A lower bound worked in full for ClAlO with O–Al–Cl at 105°, (4e, 4o)

The model geometry is linear, with these bond lengths in Å: Al–O 1.60; Al–Cl 2.07. From there the angle O–Al–Cl is set to 105°. H is the Coulomb Hamiltonian of 4 electrons in the 4 natural orbitals of a ¹A′ CASSCF/cc-pVDZ solution, with 17 inner orbitals (14 a′, 3 a″) kept full.

Orbitals (Cs labels; main atomic weights):
1 (a″): O 2pπ
2 (a′): in-plane π(Al–O); O 2p 57%, Al 3s 21%
3 (a′): in-plane π*(Al–O); O 2p 41%, Al 3s 29%
4 (a″): π*(Al–O, Al–Cl); Al 3p 57%, O 2p 10%, non-valence 31%

With E_pq = Σ_σ a†_pσ a_qσ, and leaving out the constant energy of the nuclei and inner orbitals, H = Σ h_pq E_pq + ½ Σ (pq|rs)(E_pq E_rs − δ_qr E_ps). The integrals below, rounded to whole millihartrees (mEh), define this finite model, whose lower bounds say nothing about the continuum. Those not related to them by permutation symmetry are zero.
h₁₁ = −2080, h₂₂ = −1813, h₃₃ = −1537, h₄₄ = −1195, h₁₄ = −421, h₂₃ = −531
(11|11) = 660, (22|22) = 464, (33|33) = 434, (44|44) = 448, (11|22) = 485, (11|33) = 442, (11|44) = 508, (22|33) = 435, (22|44) = 413, (33|44) = 391
(12|12) = 24, (13|13) = 17, (14|14) = 144, (23|23) = 180, (24|24) = 24, (34|34) = 21
(11|14) = 196, (11|23) = 202, (12|13) = 14, (12|24) = 2, (12|34) = 16, (13|24) = 13, (13|34) = 6, (14|22) = 109, (14|23) = 118, (14|33) = 99, (14|44) = 117, (22|23) = 128, (23|33) = 89, (23|44) = 112, (24|34) = −6

Enclose its lowest singlet energy E by a trial state and a certificate short enough to check.

Energy bounds are rounded outwards (lower ones down, upper ones up), and floors on eigenvalues and the certificate's constant are rounded down. Gaps come from the printed energies.

The determinant Φ with occupations |2200⟩ has E₀ = 2h₁₁ + 2h₂₂ + (11|11) + (22|22) + 4(11|22) − 2(12|12) = −4770. These orthogonal functions have its spin:
E₃₂²Φ/2, with coupling to Φ (23|23) = 180, lies −2h₂₂ + 2h₃₃ − (22|22) + (33|33) − 4(11|22) + 4(11|33) + 2(12|12) − 2(13|13) = 364 above it
E₃₂E₄₁Φ, with squared norm 4 and coupling to Φ −2(13|24) + 4(14|23) = 446
E₄₁²Φ/2, with coupling to Φ (14|14) = 144
E₃₁²E₄₂²Φ/4, with coupling to Φ 0
On Φ and these, H − E₀ has the lower triangle [0; 180, 364; 446, 440, 4400; 144, 0, 440, 1270; 0, 144, 446, 180, 1710]. The coefficients 1, −0.35, −0.06, −0.09, 0.05 give E ≤ −4770 − 116.552/1.1475 ≤ −4871.57. Full CI, which is numerically exact, gives E ≤ −4874.735, so the correlation energy E₀ − E is 104.735 mEh.

On 4 electrons, H is a sum over pairs of K = (h + h′)/3 + v, where h and h′ act on the pair's two electrons and v is their repulsion. A singlet has on average 3 singlet and 3 triplet pairs. Each costs at least K's lowest eigenvalue for its spin (the D condition). The normalized pair 11 has 2×(−2080)/3 + 660 = −726.7, and 12 has (−2080 − 1813)/3 + 485 ± 24. Here are K's blocks, as rounded lower triangles, each with a floor on its eigenvalues that was proved by exact elimination.
Singlet 11, 14, 22, 23, 33, 44: [−726.7; 78.7, −439.7; 24.0, 2.8, −744.7; 19.8, 29.0, −69.3, −501.7; 17.0, 8.5, 180.0, −124.5, −590.7; 144.0, −33.0, 24.0, −8.5, 21.0, −348.7] ≥ −864.9
Singlet 12, 13, 24, 34: [−788.7; 39.0, −746.7; −29.3, 134.0, −565.7; 131.0, −35.3, −71.0, −498.7] ≥ −874.9
Triplet 12, 13, 24, 34: [−836.7; 11.0, −780.7; 33.3, −102.0, −613.7; −105.0, 47.3, −59.0, −540.7] ≥ −884.7
Triplet 14, 23: [−727.7; 3.0, −861.7] ≥ −861.8
So E ≥ −3×874.9 − 3×884.7 = −5278.8, a gap of 386% of the correlation energy.

Holes give the Q condition. The full shell has the Fock elements F₁₁ = −2080 + 660 + 2×485 − 24 + 2×442 − 17 + 2×508 − 144 = 1265, F₂₂ = −1813 + 464 + 2×485 − 24 + 2×435 − 180 + 2×413 − 24 = 1089, F₃₃ = −1537 + 434 + 2×442 − 17 + 2×435 − 180 + 2×391 − 21 = 1215, F₄₄ = −1195 + 448 + 2×508 − 144 + 2×413 − 24 + 2×391 − 21 = 1688, F₁₄ = 300 and F₂₃ = 306, and the energy tr(h + F) = −1368. Its 4 holes have −F for h and the same repulsion, and form 3 singlet and 3 triplet pairs.
Singlet 11, 14, 22, 23, 33, 44: [−183.3; 135.8, −332.3; 24.0, 2.8, −262.0; 19.8, 29.0, 36.8, −153.0; 17.0, 8.5, 180.0, −18.4, −376.0; 144.0, 24.0, 24.0, −8.5, 21.0, −677.3] ≥ −717.9
Singlet 12, 13, 24, 34: [−275.7; 114.0, −367.7; 11.0, 134.0, −488.7; 131.0, 5.0, 4.0, −555.7] ≥ −621.7
Triplet 12, 13, 24, 34: [−323.7; 86.0, −401.7; −7.0, −102.0, −536.7; −105.0, 7.0, 16.0, −597.7] ≥ −649.5
Triplet 14, 23: [−620.3; 3.0, −513.0] ≥ −620.5
So E ≥ −1368 − 3×717.9 − 3×649.5 = −5470.2, a gap of 569%.

Subtracting squares first does better. Let γ_pq = ⟨E_pq⟩ and Γ_pq,rs = Σ_στ ⟨a†_pσ a†_qτ a_sτ a_rσ⟩ = Γ_qp,sr = Γ_rs,pq in a real state, so that ⟨H⟩ = Σ h_pq γ_pq + ½ Σ (pr|qs) Γ_pq,rs. ‖B‖² is ⟨B†B⟩ summed over any spin components, P†_pq = a†_p↑a†_q↓ + a†_q↑a†_p↓ (one term if p = q), and T†_pq creates a normalized triplet pair.
s₁ = ‖E₂₃ + 0.81E₁₄ + 0.49E₃₂ + 0.24E₄₁‖² = 0.0576γ₁₁ + 0.2401γ₂₂ + γ₃₃ + 0.6561γ₄₄ + 0.7137Γ₁₄,₄₁ + 1.2401Γ₂₃,₃₂ + 0.3888Γ₁₁,₄₄ + 1.2738Γ₁₂,₄₃ + 1.8552Γ₁₃,₄₂ + 0.98Γ₂₂,₃₃
s₂ = ‖P†₁₁ + 0.3P†₁₄ + 0.12P†₄₄‖² = 1.1944 − 1.09γ₁₁ − 0.1044γ₄₄ − 0.672γ₁₄ + 0.5Γ₁₁,₁₁ + 0.09Γ₁₄,₁₄ + 0.09Γ₁₄,₄₁ + 0.0072Γ₄₄,₄₄ + 0.6Γ₁₁,₁₄ + 0.12Γ₁₁,₄₄ + 0.072Γ₁₄,₄₄
s₃ = ‖P†₁₂ + 0.8P†₁₃ + 0.11P†₃₄‖² = 3.3042 − 1.64γ₁₁ − γ₂₂ − 0.6521γ₃₃ − 0.0121γ₄₄ − 0.176γ₁₄ − 1.6γ₂₃ + Γ₁₂,₁₂ + Γ₁₂,₂₁ + 0.64Γ₁₃,₁₃ + 0.64Γ₁₃,₃₁ + 0.0121Γ₃₄,₃₄ + 0.0121Γ₃₄,₄₃ + 1.6Γ₁₂,₁₃ + 1.6Γ₁₂,₃₁ + 0.22Γ₁₂,₃₄ + 0.22Γ₁₂,₄₃ + 0.176Γ₁₃,₃₄ + 0.176Γ₁₃,₄₃
s₄ = ‖T†₁₂ + 0.77T†₁₃ + 0.11T†₂₄‖² = 4.815 − 2.38935γ₁₁ − 1.51815γ₂₂ − 0.88935γ₃₃ − 0.01815γ₄₄ + 0.33γ₁₄ − 2.31γ₂₃ + 0.5Γ₁₂,₁₂ − 0.5Γ₁₂,₂₁ + 0.29645Γ₁₃,₁₃ − 0.29645Γ₁₃,₃₁ + 0.00605Γ₂₄,₂₄ − 0.00605Γ₂₄,₄₂ + 0.77Γ₁₂,₁₃ + 0.11Γ₁₂,₂₄ − 0.77Γ₁₂,₃₁ − 0.11Γ₁₂,₄₂ + 0.0847Γ₁₃,₂₄ − 0.0847Γ₁₃,₄₂
s₅ = ‖T†₂₃‖² = 3 − 1.5γ₂₂ − 1.5γ₃₃ + 0.5Γ₂₃,₂₃ − 0.5Γ₂₃,₃₂
s₆ = ‖P†₂₂ + 0.39P†₃₃ + 0.23P†₁₁ + 0.09P†₄₄‖² = 1.2131 − 0.0529γ₁₁ − γ₂₂ − 0.1521γ₃₃ − 0.0081γ₄₄ + 0.02645Γ₁₁,₁₁ + 0.5Γ₂₂,₂₂ + 0.07605Γ₃₃,₃₃ + 0.00405Γ₄₄,₄₄ + 0.23Γ₁₁,₂₂ + 0.0897Γ₁₁,₃₃ + 0.0207Γ₁₁,₄₄ + 0.39Γ₂₂,₃₃ + 0.09Γ₂₂,₄₄ + 0.0351Γ₃₃,₄₄
s₇ = ‖P†₁₁ + 0.78P†₂₃ + 0.76P†₁₄‖² = 3.372 − 1.5776γ₁₁ − 0.6084γ₂₂ − 0.6084γ₃₃ − 0.5776γ₄₄ − 1.52γ₁₄ + 0.5Γ₁₁,₁₁ + 0.5776Γ₁₄,₁₄ + 0.5776Γ₁₄,₄₁ + 0.6084Γ₂₃,₂₃ + 0.6084Γ₂₃,₃₂ + 1.52Γ₁₁,₁₄ + 1.56Γ₁₁,₂₃ + 1.1856Γ₁₄,₂₃ + 1.1856Γ₁₄,₃₂
s₈ = ‖E₁₄ + 0.15E₃₂ + 0.15E₄₁ − 0.13E₃₃‖² = 0.0225γ₁₁ + 0.0225γ₂₂ + 0.0169γ₃₃ + γ₄₄ − 0.039γ₂₃ + 1.0225Γ₁₄,₄₁ + 0.0225Γ₂₃,₃₂ + 0.0169Γ₃₃,₃₃ + 0.3Γ₁₁,₄₄ + 0.3Γ₁₂,₄₃ + 0.045Γ₁₃,₄₂ − 0.299Γ₁₃,₄₃ − 0.039Γ₂₃,₃₃
s₉ = ‖P†₁₃ − 0.78P†₁₂ − 0.18P†₃₄‖² = 3.2816 − 1.6084γ₁₁ − 0.6084γ₂₂ − 1.0324γ₃₃ − 0.0324γ₄₄ + 0.36γ₁₄ + 1.56γ₂₃ + 0.6084Γ₁₂,₁₂ + 0.6084Γ₁₂,₂₁ + Γ₁₃,₁₃ + Γ₁₃,₃₁ + 0.0324Γ₃₄,₃₄ + 0.0324Γ₃₄,₄₃ − 1.56Γ₁₂,₁₃ − 1.56Γ₁₂,₃₁ + 0.2808Γ₁₂,₃₄ + 0.2808Γ₁₂,₄₃ − 0.36Γ₁₃,₃₄ − 0.36Γ₁₃,₄₃

In ⟨H⟩ − 132s₁ − 221.2s₂ − 55.3s₃ − 67.6s₄ − 59s₅ − 87s₆ − 25s₇ − 127s₈ − 7s₉, these coefficients change:
constant: −1.1944×221.2 − 3.3042×55.3 − 4.815×67.6 − 3×59 − 1.2131×87 − 3.372×25 − 3.2816×7 ≥ −1162.23
γ₁₁: −2080 − 0.0576×132 + 1.09×221.2 + 1.64×55.3 + 2.38935×67.6 + 0.0529×87 + 1.5776×25 − 0.0225×127 + 1.6084×7 ≈ −1541.84
γ₂₂: −1813 − 0.2401×132 + 55.3 + 1.51815×67.6 + 1.5×59 + 87 + 0.6084×25 − 0.0225×127 + 0.6084×7 ≈ −1494.65
γ₃₃: −1537 − 132 + 0.6521×55.3 + 0.88935×67.6 + 1.5×59 + 0.1521×87 + 0.6084×25 − 0.0169×127 + 1.0324×7 ≈ −1450.8
γ₄₄: −1195 − 0.6561×132 + 0.1044×221.2 + 0.0121×55.3 + 0.01815×67.6 + 0.0081×87 + 0.5776×25 − 127 + 0.0324×7 ≈ −1368.24
γ₁₄: −842 + 0.672×221.2 + 0.176×55.3 − 0.33×67.6 + 1.52×25 − 0.36×7 ≈ −670.45
γ₂₃: −1062 + 1.6×55.3 + 2.31×67.6 + 0.039×127 − 1.56×7 ≈ −823.33
Γ₁₁,₁₁: 330 − 0.5×221.2 − 0.02645×87 − 0.5×25 ≈ 204.6
Γ₁₂,₁₂: 485 − 55.3 − 0.5×67.6 − 0.6084×7 ≈ 391.64
Γ₁₂,₂₁: 24 − 55.3 + 0.5×67.6 − 0.6084×7 ≈ −1.76
Γ₁₃,₁₃: 442 − 0.64×55.3 − 0.29645×67.6 − 7 ≈ 379.57
Γ₁₃,₃₁: 17 − 0.64×55.3 + 0.29645×67.6 − 7 ≈ −5.35
Γ₁₄,₁₄: 508 − 0.09×221.2 − 0.5776×25 ≈ 473.65
Γ₁₄,₄₁: 144 − 0.7137×132 − 0.09×221.2 − 0.5776×25 − 1.0225×127 ≈ −114.41
Γ₂₂,₂₂: 232 − 0.5×87 = 188.5
Γ₂₃,₂₃: 435 − 0.5×59 − 0.6084×25 = 390.29
Γ₂₃,₃₂: 180 − 1.2401×132 + 0.5×59 − 0.6084×25 − 0.0225×127 ≈ 27.74
Γ₂₄,₂₄: 413 − 0.00605×67.6 ≈ 412.59
Γ₂₄,₄₂: 24 + 0.00605×67.6 ≈ 24.41
Γ₃₃,₃₃: 217 − 0.07605×87 − 0.0169×127 ≈ 208.24
Γ₃₄,₃₄: 391 − 0.0121×55.3 − 0.0324×7 ≈ 390.1
Γ₃₄,₄₃: 21 − 0.0121×55.3 − 0.0324×7 ≈ 20.1
Γ₄₄,₄₄: 224 − 0.0072×221.2 − 0.00405×87 ≈ 222.06
Γ₁₁,₁₄: 392 − 0.6×221.2 − 1.52×25 = 221.28
Γ₁₁,₂₂: 24 − 0.23×87 = 3.99
Γ₁₁,₂₃: 28 − 1.56×25 = −11
Γ₁₁,₃₃: 17 − 0.0897×87 ≈ 9.2
Γ₁₁,₄₄: 144 − 0.3888×132 − 0.12×221.2 − 0.0207×87 − 0.3×127 ≈ 26.23
Γ₁₂,₁₃: 404 − 1.6×55.3 − 0.77×67.6 + 1.56×7 ≈ 274.39
Γ₁₂,₂₄: 4 − 0.11×67.6 ≈ −3.44
Γ₁₂,₃₁: 28 − 1.6×55.3 + 0.77×67.6 + 1.56×7 ≈ 2.49
Γ₁₂,₃₄: 26 − 0.22×55.3 − 0.2808×7 ≈ 11.87
Γ₁₂,₄₂: 218 + 0.11×67.6 ≈ 225.44
Γ₁₂,₄₃: 236 − 1.2738×132 − 0.22×55.3 − 0.3×127 − 0.2808×7 ≈ 15.63
Γ₁₃,₂₄: 32 − 0.0847×67.6 ≈ 26.27
Γ₁₃,₃₄: 12 − 0.176×55.3 + 0.36×7 ≈ 4.79
Γ₁₃,₄₂: 236 − 1.8552×132 + 0.0847×67.6 − 0.045×127 ≈ −8.88
Γ₁₃,₄₃: 198 − 0.176×55.3 + 0.299×127 + 0.36×7 ≈ 228.76
Γ₁₄,₂₃: 32 − 1.1856×25 = 2.36
Γ₁₄,₃₂: 26 − 1.1856×25 = −3.64
Γ₁₄,₄₄: 234 − 0.072×221.2 ≈ 218.07
Γ₂₂,₃₃: 180 − 0.98×132 − 0.39×87 = 16.71
Γ₂₂,₄₄: 24 − 0.09×87 = 16.17
Γ₂₃,₃₃: 178 + 0.039×127 ≈ 182.95
Γ₃₃,₄₄: 21 − 0.0351×87 ≈ 17.95
Sharing each, unrounded, among its equal moments gives new integrals, and a new K.
Singlet 11, 14, 22, 23, 33, 44: [−618.70; −1.56, −610.79; 3.99, 2.83, −619.44; −7.78, −0.64, −13.04, −563.79; 9.20, 8.49, 16.71, −64.69, −550.72; 26.23, −3.82, 16.17, −8.49, 17.95, −468.05] ≥ −624.73
Singlet 12, 13, 24, 34: [−622.28; 1.22, −623.33; −0.74, 8.70, −517.30; 13.75, 5.03, −31.22, −529.47] ≥ −624.73
Triplet 12, 13, 24, 34: [−618.76; −1.27, −612.63; −2.69, 17.57, −566.12; −1.88, −0.25, −19.22, −569.68] ≥ −619.31
Triplet 14, 23: [−381.96; 3.00, −619.27] ≥ −619.31
So E ≥ −1162.23 − 3×624.73 − 3×619.31 = −4894.35, a gap of 19%, and with the short trial state −4894.35 ≤ E ≤ −4871.57.

What each square buys, with the weights optimized afresh each time:
square | E ≥ with those up to it | E ≥ with all but it
s₁ | −5133 | −5183
s₂ | −5048.7 | −5014.7
s₃ | −5019.1 | −4982.4
s₄ | −4995.5 | −4958.9
s₅ | −4966.9 | −4959.2
s₆ | −4933.2 | −4936.9
s₇ | −4913.3 | −4906.1
s₈ | −4897.6 | −4913.0
s₉ | −4892.0 | −4897.6

A semidefinite program over all squares of aa, a†a† and a†a (DQG) certifies −4879.35 (a gap of 4.4%, in 0.07 s). Adding T1 and T2′, the sums of two squares of cubic operators whose three-electron terms cancel, gives −4875.014 (a gap of 0.27%, in 0.2 s).